Casimir bounds for Ni₉ as a 9-site fragment of the triangular lattice

All 9 sites are Ni²⁺ (s = 1). H = Σ J Sᵢ·Sⱼ over 15 bonds (model values, cm⁻¹):
J = 10 on 1–3, 1–4, 2–3, 2–5, 2–6, 3–4, 3–6, 3–7, 4–7, 5–6, 6–7, 6–8, 7–8, 7–9, 8–9
Bound E₀, the lowest of its 19,683 energies, by splitting H into solvable pieces.

Bounds are rounded outwards (lower ones down, upper ones up). Gaps, the slack and its shares come from the printed numbers.

If H is a sum of pieces, E₀ is at least the sum of their lowest eigenvalues. S(A) sums the spins on the sites A, so S(A)² = Σ s(s+1) + 2Σ Sᵢ·Sⱼ. Two such spins of sizes a and b, coupled to c (written a ⊗ b → c), have S(A)·S(B) = [c(c+1) − a(a+1) − b(b+1)]/2. Images are under the 3 symmetries generated by (1 9 5)(2 4 8)(3 7 6).

Minimizing each bond, E₀ ≥ −15×10×1×(1 + 1) = −300. That would need S₃·S(1,2,4,6,7) = −5×2 = −10, below its minimum −6.

A star is a site with some of its neighbours. A linear program shares the couplings among stars:
  5 S₃·S(1,2,4,6,7) ≥ −5×1×(5 + 1) = −30; likewise S₆·S(2,3,5,7,8) and S₇·S(3,4,6,8,9)
  5 S₂·S(3,5,6) ≥ −5×1×(3 + 1) = −20; likewise S₄·S(1,3,7) and S₈·S(6,7,9)
  5 S₁·S(3,4) ≥ −5×1×(2 + 1) = −15; likewise S₅·S(2,6) and S₉·S(7,8)
Pairs in several pieces get their full J: 2×5 = 10 on 1–3, 1–4, 2–3, 2–6, 3–6 (and pairs equivalent by symmetry). So E₀ ≥ −3×30 − 3×20 − 3×15 = −195. No weights do better: ⟨Sᵢ·Sⱼ⟩ = −1 on 1–3, 2–3, 2–6, 3–4, 4–7, 5–6, 6–8, 7–8, 7–9; −2 on 1–4, 2–5, 8–9; −1.5 on 3–6, 3–7, 6–7 obeys all such inequalities at this energy. But it makes S(3,6,7)² = 6 + 2×(−3×1.5) = −3, below its minimum 0.

Adding triangles:
  (10/3) S₃·S(1,2,6,7) ≥ −(10/3)×1×(4 + 1) = −50/3; likewise S₆·S(3,5,7,8) and S₇·S(3,4,6,9)
  (10/3) S(1,3,4)² ≥ 0; likewise S(2,5,6)² and S(7,8,9)²
  (10/3) S₂·S(3,5) ≥ −(10/3)×1×(2 + 1) = −10; likewise S₄·S(1,7) and S₈·S(6,9)
  (5/3) S(2,3,6)² ≥ 0; likewise S(3,4,7)² and S(6,7,8)²
Pairs in several pieces get their full J: 20/3 + 10/3 = 10 on 1–3, 1–4, 2–6; 3×10/3 = 10 on 2–3, 3–6 (and pairs equivalent by symmetry). Subtract the squares' s(s+1) terms, 45×2 = 90. So E₀ ≥ −3×50/3 − 3×10 − 90 = −170. Bicliques such as S(1,7)·S(3,4) gain nothing.

S(A)², S(B)² and S(A)·S(B) commute, so mixed pieces are solvable too, bonded or not:
  4 S₃·S(1,2,4,6,7) + 0.65 S(1,2,4,6,7)² is least at 1 ⊗ 3 → 2: 4×(−4) + 0.65×12 = −8.2 [3 images]
  −0.5 S₁·S(2,5,6,7) + 0.125 S(2,5,6,7)² is least at 1 ⊗ 2 → 3: −0.5×2 + 0.125×6 = −0.25 [3 images]
  −1.3 S₂·S(1,4,7) + 0.325 S(1,4,7)² is least at 1 ⊗ 2 → 3: −1.3×2 + 0.325×6 = −0.65 [3 images]
  2.5 S₂·S(3,5,6) + 0.625 S(3,5,6)² is least at 1 ⊗ 2 → 1: 2.5×(−3) + 0.625×6 = −3.75 [3 images]
  −0.8 S₃·S(5,6,8) + 0.3 S(5,6,8)² is least at 1 ⊗ 1 → 2: −0.8×1 + 0.3×2 = −0.2 [3 images]
  −1.05 S₃·S(5,8,9) + 0.25 S(5,8,9)² is least at 1 ⊗ 2 → 3: −1.05×2 + 0.25×6 = −0.6 [3 images]
  −0.6 S₁·S(2,7) + 0.15 S(2,7)² is least at 1 ⊗ 2 → 3: −0.6×2 + 0.15×6 = −0.3 [3 images]
  3.9 S₁·S(3,4) + 0.975 S(3,4)² is least at 1 ⊗ 2 → 1: 3.9×(−3) + 0.975×6 = −5.85 [3 images]
  0.9 S₂·S(3,5) − 0.125 S(3,5)² is least at 1 ⊗ 2 → 1: 0.9×(−3) − 0.125×6 = −3.45 [3 images]
  0.05 S₂·S₃ ≥ −0.05×1×(1 + 1) = −0.1; likewise S₄·S₇ and S₆·S₈
Pairs in several pieces get their full J: 1.3 + 0.6 + 0.5 − 0.5 − 0.6 − 1.3 = 0 on 1–2; 4 + 3.9 + 1.25 + 0.6 + 0.25 = 10 on 1–3; 3.9 + 2.5 + 1.3 + 0.9 + 0.65 + 0.5 + 0.25 = 10 on 1–4; 0.5 − 0.5 = 0 on 1–5; 1.3 + 0.25 − 0.5 − 1.05 = 0 on 1–6; 1.3 + 1.25 + 0.65 − 0.25 − 0.5 − 0.6 − 0.8 − 1.05 = 0 on 1–7; 4 + 2.5 + 1.3 + 0.9 + 0.65 + 0.6 + 0.05 = 10 on 2–3; 1.3 − 1.3 = 0 on 2–4; 4 + 2.5 + 1.95 + 1.3 + 0.25 = 10 on 2–6; 2×1.3 + 0.3 + 0.25 − 0.8 − 1.05 − 1.3 = 0 on 2–7; 2×4 + 1.3 + 1.25 + 0.25 − 0.8 = 10 on 3–6 (and pairs equivalent by symmetry). Subtract the squares' s(s+1) terms, 30.75×2 = 61.5. So E₀ ≥ −3×8.2 − 3×0.25 − 3×0.65 − 3×3.75 − 3×0.2 − 3×0.6 − 3×0.3 − 3×5.85 − 3×3.45 − 3×0.1 − 61.5 = −131.55.

Any state's mean energy bounds E₀ from above. A collinear state with 3, 4, 5, 8 down frustrates 2–6, 3–4, 6–7, 7–9 and gives −11×10 + 4×10 = −70. In a coupled state Sᵢ acts as gᵢS(A) (projection theorem), with g = 1 at first. Joining A to B adds the energy K times the product S(A)·S(B), where K = Σ J gᵢgⱼ over the bonds between them:
  Align S(1,7) to 2: g = 1/2.
  Align S(3,5) to 2: g = 1/2.
  Align S(6,9) to 2: g = 1/2.
  S(1,7) with S₄, 2 ⊗ 1 → 1: product (2 − 6 − 2)/2 = −3, K = 2×10×(1/2) = 10, energy −30; g scales by (6 − 3)/2 = 3/2 and −1/2.
  S(1,4,7) with S(6,9), 1 ⊗ 2 → 2: product (6 − 2 − 6)/2 = −1, K = 2×10×(1/2)×(3/4) = 7.5, energy −7.5; g scales by (2 − 1)/6 = 1/6 and 5/6.
  S(1,4,6,7,9) with S₈, 2 ⊗ 1 → 1: product (2 − 6 − 2)/2 = −3, K = 2×10×(5/12) + 10×(1/8) = 115/12, energy −28.75; g scales by (6 − 3)/2 = 3/2 and −1/2.
  S(1,4,6,7,8,9) with S₂, 1 ⊗ 1 → 2: product (6 − 2 − 2)/2 = 1, K = 10×(5/8) = 6.25, energy 6.25; g scales by 1/2 and 1/2.
  S(1,2,4,6,7,8,9) with S(3,5), 2 ⊗ 2 → 0: product (0 − 6 − 6)/2 = −6, K = 2×10×(3/32)×(1/2) + 2×10×(1/2)×(1/2) + 10×(−1/16)×(1/2) + 2×10×(5/16)×(1/2) = 8.75, energy −52.5.
So E₀ ≤ −30 − 7.5 − 28.75 + 6.25 − 52.5 = −112.5, with S = 0.

method | certified E₀ | relative gap to −122.40
15 bonds | ≥ −300.00 | 145%
+ 93 stars | ≥ −195.00 | 59%
+ 7 triangles | ≥ −170.00 | 39%
+ 6 bicliques | ≥ −170.00 | 39%
30 pieces as above | ≥ −131.55 | 7.5%
best mixed pieces found (0.1 s) | ≥ −131.17 | 7.2%
SDP, ⟨O†O⟩ ≥ 0 for O linear in the spins (12 moments, <0.1 s) | ≥ −167.89 | 37%
SDP, O quadratic (234 moments, 0.1 s) | ≥ −124.98 | 2.1%
collinear | ≤ −70.00 | 43%
coupled | ≤ −112.50 | 8.1%
diagonalization (blocks ≤ 750, 0.4 s) | −122.41 to −122.40 | 0

Uncertified ⟨Sᵢ·Sⱼ⟩, averaged over images, in the ground state (coupled state in brackets): −1.068 (−0.531) on 1–3, −1.434 (−1.417) on 1–4, −1.368 (−1.417) on 2–3, 0.390 (0.146) on 2–6, −0.599 (−0.531) on 3–6. The last split's slack, −122.4 + 131.55 = 9.15, divides among its pieces by how far their means in that state (from unrounded correlations) exceed their minima:
piece | mean | minimum | share with images
3.9 S₁·S(3,4) + 0.975 S(3,4)² | −5.10 | −5.85 | 25%
2.5 S₂·S(3,5,6) + 0.625 S(3,5,6)² | −3.28 | −3.75 | 15%
4 S₃·S(1,2,4,6,7) + 0.65 S(1,2,4,6,7)² | −7.76 | −8.2 | 14%
−0.8 S₃·S(5,6,8) + 0.3 S(5,6,8)² | 0.15 | −0.2 | 11%
−1.3 S₂·S(1,4,7) + 0.325 S(1,4,7)² | −0.32 | −0.65 | 11%
0.9 S₂·S(3,5) − 0.125 S(3,5)² | −3.24 | −3.45 | 7%
−1.05 S₃·S(5,8,9) + 0.25 S(5,8,9)² | −0.42 | −0.6 | 6%
−0.5 S₁·S(2,5,6,7) + 0.125 S(2,5,6,7)² | −0.08 | −0.25 | 6%
−0.6 S₁·S(2,7) + 0.15 S(2,7)² | −0.17 | −0.3 | 4%
0.05 S₂·S₃ | −0.068 | −0.1 | 1%

Diagonalization finds S = 0 for the ground state. It puts other total spins, led by 1, above −116.70, so at least 5.7 cm⁻¹ higher.